Choosing among the T1 and T2′ conditions

Example 1: MnF at 1.58 Å (singlet), in 6-31G

MnF, with its nuclei 1.58 Å apart along z. We keep 14 electrons in 26 localized RHF/6-31G orbitals, and freeze 20 core electrons. Filled in Hartree–Fock: 1 = d(Mn), 2 = d′(Mn), 3 = sd(Mn), 4 = σ(Mn–F), 5 = sp(F), 6 = px(F), 7 = py(F). Empty: 8 = d′′(Mn), 9 = d′′′(Mn), 10 = σ*(Mn–F). Outer (empty, and beyond the valence shells): 11–22 = s, px, py, pz, px′, py′, pz′, dxy, dyz, dz², dxz, dx²−y² on Mn; 23–26 = s, px, py, pz on F.

H is the Hamiltonian in these orbitals, defined by its integrals rounded to doubles, and E₀ is its lowest singlet energy, in this finite basis and not the continuum. Energies are in millihartree, measured from the Hartree–Fock energy, rounded to −1248.84423 hartree. Hartree–Fock means the solution that our iterations reach, which need not be the lowest. Bounds are proved, rounding errors included, and other numbers are only computed. The bounds are rounded outwards, and the windows between them come from the printed numbers. A solve can stop short of its optimum, usually by under 0.1 millihartree, so two solves of the same program can differ slightly.

A lower bound L comes from a semidefinite program that writes H − L as a sum of squares, plus terms that vanish at this electron number and spin. The P, Q and G conditions supply the squares O†O in which O is a sum of terms a_p a_q (P), of terms a†_p a†_q (Q), or of terms a†_p a_q and a constant (G). The T2′ condition supplies (C + u)†(C + u) + (C + v)(C + v)†, whose three-body parts cancel. Here C is a sum of cubic terms a†_p a_q a_r, and u and v are sums of single annihilators. The T1 condition supplies C†C + CC† with C a sum of terms a_p a_q a_r. For a singlet, T1 and T2′ each split by the spin of C, into a doublet and a quartet part. The quartet part of T2′ has no u or v, so it is plain T2. The dual program minimizes the energy over one- and two-electron density matrices that give the vanishing terms a zero mean and no allowed square a negative one. No real state need have these relaxed density matrices. A square's mean is a quadratic form in its coefficients, so each condition says that this form's matrix has no negative eigenvalue. To write it, we normal-order the terms with respect to Hartree–Fock, and count distinct products of spin-orbital operators as orthonormal.

An upper bound comes from a trial state, for which we try two or more choices of orbitals and starting point, suggested by a rough solve with the whole T2′ doublet, and keep the most promising. Apart from the bound, we compute the state's second-order perturbation correction, from a random sample of its terms if there are too many to sum.

A selected-CI trial state of about 2 million determinants in localized orbitals gives E₀ ≤ −293.1, and second-order perturbation theory would lower its energy by 3.3. P and G alone give E₀ ≥ −441.3, so the window between the bounds is 148.2 wide.

P, Q, G and the whole T2′ doublet give E₀ ≥ −308.8, a window of 15.7. With all of T1 and the T2 quartet as well, E₀ ≥ −308.0, a window of 14.9.

In full, the cubic conditions have 5850 rows (T1 doublet), 2600 rows (T1 quartet), 17576 rows (T2′ doublet) and 8450 rows (T2 quartet), one for each independent cubic term. We now start again without them, and add only some at a time, chosen by where their three orbital indices lie. Each round tries several additions, and keeps the one that gains most per new row. We stop after nine rounds, or sooner if we have fewer than four additions to try, or if what is left to gain is under 3% of the rise from our first bound to the whole T2′ doublet's. The sets of orbitals are these.
set | what it holds | orbitals
occupied | the filled orbitals | 1–7
valence | the valence orbitals | 1–10
empty | the empty orbitals | 8–26
correlated | the orbitals whose occupation changes most in the trial state | 1–3, 6–10

Before trying a change, we find the lowest and the fifth-lowest eigenvalue of the enlarged matrix at the present relaxed density matrices, in thousandths. A negative eigenvalue is a violation, and any above −0.05 is shown as 0.

For each cubic condition we consider all its rows, those with a repeated index, and those with at least one, two or three indices in each set. A round's candidates are the ones that would add at least 20 rows and at least 25% to our cubic rows, with only one of each size for each condition. If there are more than nine, we make a quick estimate of the lowest eigenvalue with each, and try the six with the lowest ratio of that to √(new rows), and three others at random. We also try Q in every round until we add it.

Round 1. We try Q and 9 of the 55 candidates.
addition | new rows | lowest eigenvalue | fifth
(a) Q, in full | 676 | −110.3 | −28.2
(b) T1 doublet, all three indices in the valence set | 330 | −141.3 | −123.8
(c) T1 doublet, all three indices in the correlated set | 168 | −139.2 | −115.9
(d) T1 doublet, a repeated index | 650 | −116.6 | −95.7
(e) T2′ doublet, all three indices in the occupied set | 343 | −150.9 | −19.5
(f) T2′ doublet, all three indices in the valence set | 1000 | −335.1 | −221.2
(g) T2′ doublet, all three indices in the correlated set | 512 | −331.5 | −214.2
(h) T2′ doublet, at least one index in the correlated set | 11744 | −345.0 | −238.1
(i) T2 quartet, all three indices in the occupied set | 147 | −41.9 | 0
(j) T2 quartet, all three indices in the correlated set | 224 | −93.8 | −75.2
Gains (here and below, from the unrounded bounds), largest first: (h) 115, (f) 42.0, (g) 30.0, (a) 22.8, (b) 15.1, (c) 13.4, (d) 10.1, (e) 3.1, (j) 1.9, (i) 0.08.
We add (c), which gives E₀ ≥ −427.9, a window of 134.8.

Round 2, with 168 rows of T1 doublet. We try Q and 9 of the 53 candidates.
addition | new rows | lowest eigenvalue | fifth
(a) Q, in full | 676 | −79.6 | −27.1
(b) T1 doublet, all three indices in the valence set | 162 | −30.3 | −6.5
(c) T1 doublet, at least one index in the correlated set | 3744 | −47.7 | −46.3
(d) T1 doublet, a repeated index | 594 | −66.8 | −65.8
(e) T1 quartet, at least one index in the empty set | 2565 | −25.7 | −21.1
(f) T2′ doublet, all three indices in the valence set | 1000 | −134.7 | −82.7
(g) T2′ doublet, all three indices in the correlated set | 512 | −99.5 | −61.1
(h) T2′ doublet, at least two indices in the correlated set | 3968 | −141.0 | −90.4
(i) T2′ doublet, a repeated index | 1976 | −100.3 | −39.6
(j) T2 quartet, at least two indices in the valence set | 2770 | −35.8 | −28.1
Gains, largest first: (h) 59.8, (f) 28.5, (a) 22.0, (c) 20.8, (g) 16.6, (i) 12.7, (d) 8.0, (j) 7.2, (e) 6.3, (b) 1.7.
We add (a), which gives E₀ ≥ −405.9, a window of 112.8.

Round 3, with 168 rows of T1 doublet and 676 rows of Q. We try 9 of the 53 candidates.
addition | new rows | lowest eigenvalue | fifth
(a) T1 doublet, all three indices in the valence set | 162 | −9.5 | −0.9
(b) T1 quartet, all three indices in the valence set | 120 | −16.8 | 0
(c) T1 quartet, all three indices in the correlated set | 56 | −16.2 | 0
(d) T2′ doublet, all three indices in the valence set | 1000 | −107.5 | −71.8
(e) T2′ doublet, at least two indices in the valence set | 5800 | −131.3 | −94.2
(f) T2′ doublet, all three indices in the correlated set | 512 | −100.6 | −68.2
(g) T2′ doublet, at least two indices in the correlated set | 3968 | −127.0 | −92.5
(h) T2 quartet, at least two indices in the correlated set | 1880 | −35.1 | −10.0
(i) T2 quartet, a repeated index | 650 | −0.2 | 0
Gains, largest first: (e) 76.3, (g) 49.8, (d) 18.2, (f) 13.4, (h) 1.3, (a) 0.48, (b) 0.34, (c) 0.30, (i) 0.00.
We add (f), which gives E₀ ≥ −392.4, a window of 99.3.

Round 4, with 168 rows of T1 doublet, 676 rows of Q and 512 rows of T2′ doublet. We try 9 of the 47 candidates.
addition | new rows | lowest eigenvalue | fifth
(a) T1 doublet, at least two indices in the occupied set | 928 | −3.4 | −1.5
(b) T1 quartet, at least two indices in the empty set | 2166 | −3.2 | −2.0
(c) T2′ doublet, all three indices in the occupied set | 218 | −7.4 | −2.6
(d) T2′ doublet, all three indices in the valence set | 488 | −16.7 | −8.8
(e) T2′ doublet, at least two indices in the valence set | 5288 | −39.0 | −27.4
(f) T2′ doublet, at least two indices in the correlated set | 3456 | −33.3 | −23.9
(g) T2′ doublet, at least one index in the correlated set | 11232 | −48.8 | −37.9
(h) T2′ doublet, a repeated index | 1800 | −24.9 | −15.6
(i) T2 quartet, at least two indices in the correlated set | 1880 | −16.7 | −3.2
Gains, largest first: (g) 70.0, (e) 62.8, (f) 36.4, (h) 11.9, (d) 4.7, (c) 1.7, (i) 0.46, (a) 0.40, (b) 0.39.
We add (e), which gives E₀ ≥ −329.6, a window of 36.5.

Round 5, with 168 rows of T1 doublet, 676 rows of Q and 5800 rows of T2′ doublet. We try 9 of the 28 candidates.
addition | new rows | lowest eigenvalue | fifth
(a) T1 doublet, at least one index in the occupied set | 3410 | −11.1 | −1.2
(b) T1 doublet, at least two indices in the valence set | 1762 | −11.9 | −0.5
(c) T1 doublet, at least one index in the valence set | 4322 | −17.6 | −1.6
(d) T1 doublet, at least one index in the empty set | 5610 | −18.6 | −1.9
(e) T1 doublet, at least one index in the correlated set | 3744 | −17.5 | −1.2
(f) T1 doublet, in full | 5682 | −18.6 | −2.0
(g) T1 quartet, at least one index in the empty set | 2565 | −4.0 | −3.6
(h) T2′ doublet, at least one index in the occupied set | 5376 | −7.3 | −6.5
(i) T2 quartet, all three indices in the empty set | 3249 | 0 | 0
Gains, largest first: (h) 15.5, (f) 2.2, (d) 2.0, (g) 1.7, (c) 1.4, (e) 0.75, (a) 0.62, (b) 0.25, (i) 0.01.
We add (h), which gives E₀ ≥ −314.1, a window of 21.0.

Round 6, with 168 rows of T1 doublet, 676 rows of Q and 11176 rows of T2′ doublet. We try 9 of the 14 candidates.
addition | new rows | lowest eigenvalue | fifth
(a) T1 doublet, at least one index in the occupied set | 3410 | −7.9 | −0.4
(b) T1 doublet, at least one index in the valence set | 4322 | −13.8 | −0.6
(c) T1 doublet, at least two indices in the empty set | 4754 | −9.4 | 0
(d) T1 doublet, at least one index in the empty set | 5610 | −15.0 | −1.3
(e) T1 doublet, at least one index in the correlated set | 3744 | −13.8 | −0.6
(f) T1 doublet, in full | 5682 | −15.0 | −1.3
(g) T2 quartet, at least one index in the valence set | 6530 | −4.0 | 0
(h) T2 quartet, at least one index in the empty set | 8303 | −0.1 | 0
(i) T2 quartet, in full | 8450 | −4.0 | 0
Gains, largest first: (f) 0.87, (d) 0.85, (b) 0.50, (e) 0.39, (a) 0.00, (c) 0.00, (g) 0.00, (h) 0.00, (i) 0.00.
We add (f), which gives E₀ ≥ −313.2, a window of 20.1.

Round 7, with 5850 rows of T1 doublet, 676 rows of Q and 11176 rows of T2′ doublet.
addition | new rows | lowest eigenvalue | fifth
(a) T2′ doublet, in full | 6400 | −2.9 | −2.0
(b) T2 quartet, at least one index in the occupied set | 5201 | 0 | 0
(c) T2 quartet, at least one index in the valence set | 6530 | −1.2 | 0
(d) T2 quartet, at least two indices in the empty set | 6973 | 0 | 0
(e) T2 quartet, at least one index in the empty set | 8303 | −0.1 | 0
(f) T2 quartet, at least one index in the correlated set | 5696 | −1.1 | 0
(g) T2 quartet, in full | 8450 | −1.2 | 0
Gains, largest first: (a) 5.2, (b) 0.01, (c) 0.01, (d) 0.01, (e) 0.01, (f) 0.01, (g) 0.01.
We add (a), which gives E₀ ≥ −308.0, a window of 14.9.

Example 2: MnF at 4.45 Å (singlet), in def2-SVP

The definitions and methods carry over from above, with every symbol now referring to this example.

MnF, with its nuclei 4.45 Å apart along z. We keep 14 electrons in 35 localized RHF/def2-SVP orbitals, and freeze 20 core electrons. Filled in Hartree–Fock: 1 = dyz(Mn), 2 = dxy(Mn), 3 = d(Mn), 4 = s(F), 5 = px(F), 6 = py(F), 7 = pz(F). Empty: 8 = s(Mn), 9 = d′(Mn), 10 = dxz(Mn). Outer (empty, and beyond the valence shells): 11–26 = s, px, py, pz, dxy, dyz, dz², dxz, dx²−y², f−3, f−2, f−1, f+0, f+1, f+2, f+3 on Mn; 27–35 = s, px, py, pz, dxy, dyz, dz², dxz, dx²−y² on F.

Energies are in millihartree, measured from the Hartree–Fock energy, rounded to −1248.59368 hartree.

A selected-CI trial state of about 500,000 determinants in natural orbitals gives E₀ ≤ −415.1, and second-order perturbation theory would lower its energy by 3.2. P, Q and G give E₀ ≥ −608.3, so the window between the bounds is 193.2 wide.

P, Q, G and the whole T2′ doublet give E₀ ≥ −474.4, a window of 59.3. With all of T1 and the T2 quartet as well, E₀ ≥ −461.9, a window of 46.8.

In full, the cubic conditions have 14280 rows (T1 doublet), 6545 rows (T1 quartet), 42875 rows (T2′ doublet) and 20825 rows (T2 quartet), one for each independent cubic term. The sets of orbitals are these.
set | what it holds | orbitals
occupied | the filled orbitals | 1–7
empty | the empty orbitals | 8–35
valence | the valence orbitals | 1–10
correlated | the orbitals whose occupation changes most in the trial state | 1–3, 7–10, 12–14

Round 1. We try 9 of the 43 candidates.
addition | new rows | lowest eigenvalue | fifth
(a) T1 doublet, all three indices in the correlated set | 330 | −114.3 | −86.8
(b) T1 doublet, a repeated index | 1190 | −90.8 | −27.6
(c) T2′ doublet, at least two indices in the occupied set | 4459 | −175.8 | −110.3
(d) T2′ doublet, all three indices in the correlated set | 1000 | −270.6 | −249.4
(e) T2′ doublet, at least two indices in the correlated set | 8500 | −279.4 | −253.3
(f) T2′ doublet, a repeated index | 3605 | −227.1 | −52.8
(g) T2 quartet, all three indices in the empty set | 10584 | −4.1 | −0.5
(h) T2 quartet, at least one index in the empty set | 20678 | −37.9 | −18.1
(i) T2 quartet, all three indices in the correlated set | 450 | −33.6 | −18.5
Gains (here and below, from the unrounded bounds), largest first: (e) 80.0, (c) 35.0, (d) 27.8, (h) 16.5, (a) 15.2, (f) 9.8, (b) 2.0, (i) 0.91, (g) 0.22.
We add (a), which gives E₀ ≥ −593.1, a window of 178.0.

Round 2, with 330 rows of T1 doublet. We try 9 of the 44 candidates.
addition | new rows | lowest eigenvalue | fifth
(a) T1 doublet, at least two indices in the valence set | 2571 | −7.0 | −6.6
(b) T2′ doublet, all three indices in the empty set | 21952 | −3.3 | −2.3
(c) T2′ doublet, all three indices in the correlated set | 1000 | −94.1 | −82.4
(d) T2′ doublet, at least two indices in the correlated set | 8500 | −102.3 | −96.5
(e) T2′ doublet, a repeated index | 3605 | −52.6 | −10.1
(f) T2 quartet, at least one index in the occupied set | 10241 | −82.7 | −5.4
(g) T2 quartet, all three indices in the correlated set | 450 | −75.1 | −3.5
(h) T2 quartet, at least two indices in the correlated set | 4075 | −82.2 | −3.8
(i) T2 quartet, a repeated index | 1190 | −3.7 | −2.8
Gains, largest first: (d) 65.3, (f) 15.2, (c) 13.5, (e) 9.9, (b) 6.5, (a) 4.7, (h) 4.1, (i) 3.4, (g) 3.3.
We add (c), which gives E₀ ≥ −579.6, a window of 164.5.

Round 3, with 330 rows of T1 doublet and 1000 rows of T2′ doublet. We try 9 of the 41 candidates.
addition | new rows | lowest eigenvalue | fifth
(a) T1 quartet, all three indices in the empty set | 3276 | 0 | 0
(b) T1 quartet, at least two indices in the correlated set | 1245 | 0 | 0
(c) T2′ doublet, at least two indices in the occupied set | 4107 | −22.9 | −7.6
(d) T2′ doublet, at least one index in the occupied set | 20139 | −31.0 | −15.6
(e) T2′ doublet, all three indices in the valence set | 657 | −21.3 | −6.1
(f) T2′ doublet, at least two indices in the valence set | 7716 | −28.9 | −15.6
(g) T2′ doublet, at least one index in the valence set | 26277 | −34.2 | −19.0
(h) T2′ doublet, at least one index in the correlated set | 26250 | −34.4 | −18.2
(i) T2 quartet, at least two indices in the empty set | 18718 | −3.2 | −1.9
Gains, largest first: (g) 102, (f) 83.3, (d) 74.2, (h) 63.3, (c) 32.1, (i) 10.4, (e) 1.1, (a) 0.05, (b) 0.05.
We add (f), which gives E₀ ≥ −496.2, a window of 81.1.

Round 4, with 330 rows of T1 doublet and 8716 rows of T2′ doublet. We try 9 of the 29 candidates.
addition | new rows | lowest eigenvalue | fifth
(a) T1 doublet, all three indices in the empty set | 7238 | −5.1 | 0
(b) T1 doublet, at least two indices in the valence set | 2571 | −3.7 | −3.2
(c) T1 doublet, at least two indices in the correlated set | 2500 | −4.9 | −3.0
(d) T1 doublet, at least one index in the correlated set | 8750 | −5.2 | −3.4
(e) T2′ doublet, at least one index in the occupied set | 13017 | −6.7 | −3.1
(f) T2′ doublet, all three indices in the empty set | 21142 | −3.3 | −3.0
(g) T2′ doublet, a repeated index | 2491 | −3.2 | −2.6
(h) T2 quartet, at least one index in the occupied set | 10241 | −2.3 | −0.9
(i) T2 quartet, at least one index in the empty set | 20678 | −2.4 | −0.7
Gains, largest first: (e) 13.5, (f) 8.4, (g) 6.7, (b) 3.4, (d) 1.5, (i) 0.94, (h) 0.91, (a) 0.16, (c) 0.16.
We add (g), which gives E₀ ≥ −489.6, a window of 74.5.

Round 5, with 330 rows of T1 doublet and 11207 rows of T2′ doublet. We try 9 of the 26 candidates.
addition | new rows | lowest eigenvalue | fifth
(a) T1 doublet, at least one index in the occupied set | 6712 | −4.3 | −4.1
(b) T1 doublet, all three indices in the empty set | 7238 | −5.0 | −0.7
(c) T1 doublet, at least two indices in the empty set | 12582 | −5.1 | −2.7
(d) T1 doublet, at least one index in the empty set | 13858 | −5.1 | −4.7
(e) T1 doublet, at least one index in the valence set | 8758 | −5.0 | −4.3
(f) T1 doublet, at least one index in the correlated set | 8750 | −5.1 | −3.4
(g) T1 quartet, at least one index in the occupied set | 3269 | −1.5 | −1.4
(h) T1 quartet, in full | 6545 | −1.8 | −1.7
(i) T2′ doublet, at least one index in the valence set | 17874 | −4.6 | −3.5
Gains, largest first: (i) 15.2, (d) 11.9, (e) 9.2, (a) 8.9, (h) 2.1, (f) 2.0, (g) 1.8, (b) 0.17, (c) 0.17.
We add (a), which gives E₀ ≥ −480.7, a window of 65.6.

Round 6, with 7042 rows of T1 doublet and 11207 rows of T2′ doublet. We try 9 of the 15 candidates.
addition | new rows | lowest eigenvalue | fifth
(a) T1 doublet, in full | 7238 | −4.6 | −1.3
(b) T1 quartet, at least one index in the empty set | 6510 | −2.1 | −1.8
(c) T1 quartet, in full | 6545 | −2.1 | −1.8
(d) T2′ doublet, at least one index in the occupied set | 12528 | −3.6 | −2.8
(e) T2′ doublet, in full | 31668 | −4.8 | −3.7
(f) T2′ doublet, at least one index in the valence set | 17874 | −4.7 | −3.6
(g) T2′ doublet, at least one index in the correlated set | 18270 | −4.8 | −3.7
(h) T2 quartet, at least one index in the empty set | 20678 | −0.1 | −0.1
(i) T2 quartet, at least one index in the correlated set | 13325 | −0.1 | −0.1
Gains, largest first: (e) 14.4, (f) 13.9, (d) 9.8, (g) 9.5, (a) 3.2, (b) 1.3, (c) 1.3, (h) 0.00, (i) 0.00.
We add (d), which gives E₀ ≥ −470.9, a window of 55.8.

Round 7, with 7042 rows of T1 doublet and 23735 rows of T2′ doublet.
addition | new rows | lowest eigenvalue | fifth
(a) T2′ doublet, in full | 19140 | −1.2 | −1.0
(b) T2′ doublet, at least one index in the correlated set | 9900 | −1.2 | −1.0
(c) T2 quartet, at least one index in the occupied set | 10241 | 0 | 0
(d) T2 quartet, all three indices in the empty set | 10584 | 0 | 0
(e) T2 quartet, at least two indices in the empty set | 18718 | 0 | 0
(f) T2 quartet, at least one index in the empty set | 20678 | 0 | 0
(g) T2 quartet, at least one index in the correlated set | 13325 | 0 | 0
(h) T2 quartet, in full | 20825 | 0 | 0
Gains, largest first: (a) 4.7, (b) 4.4, (c) 0.00, (d) 0.00, (e) 0.00, (f) 0.00, (g) 0.00, (h) 0.00.
We add (b), which gives E₀ ≥ −466.5, a window of 51.4.

In round 8 we try all 6 candidates, but none gains as much as 0.03, so we stop.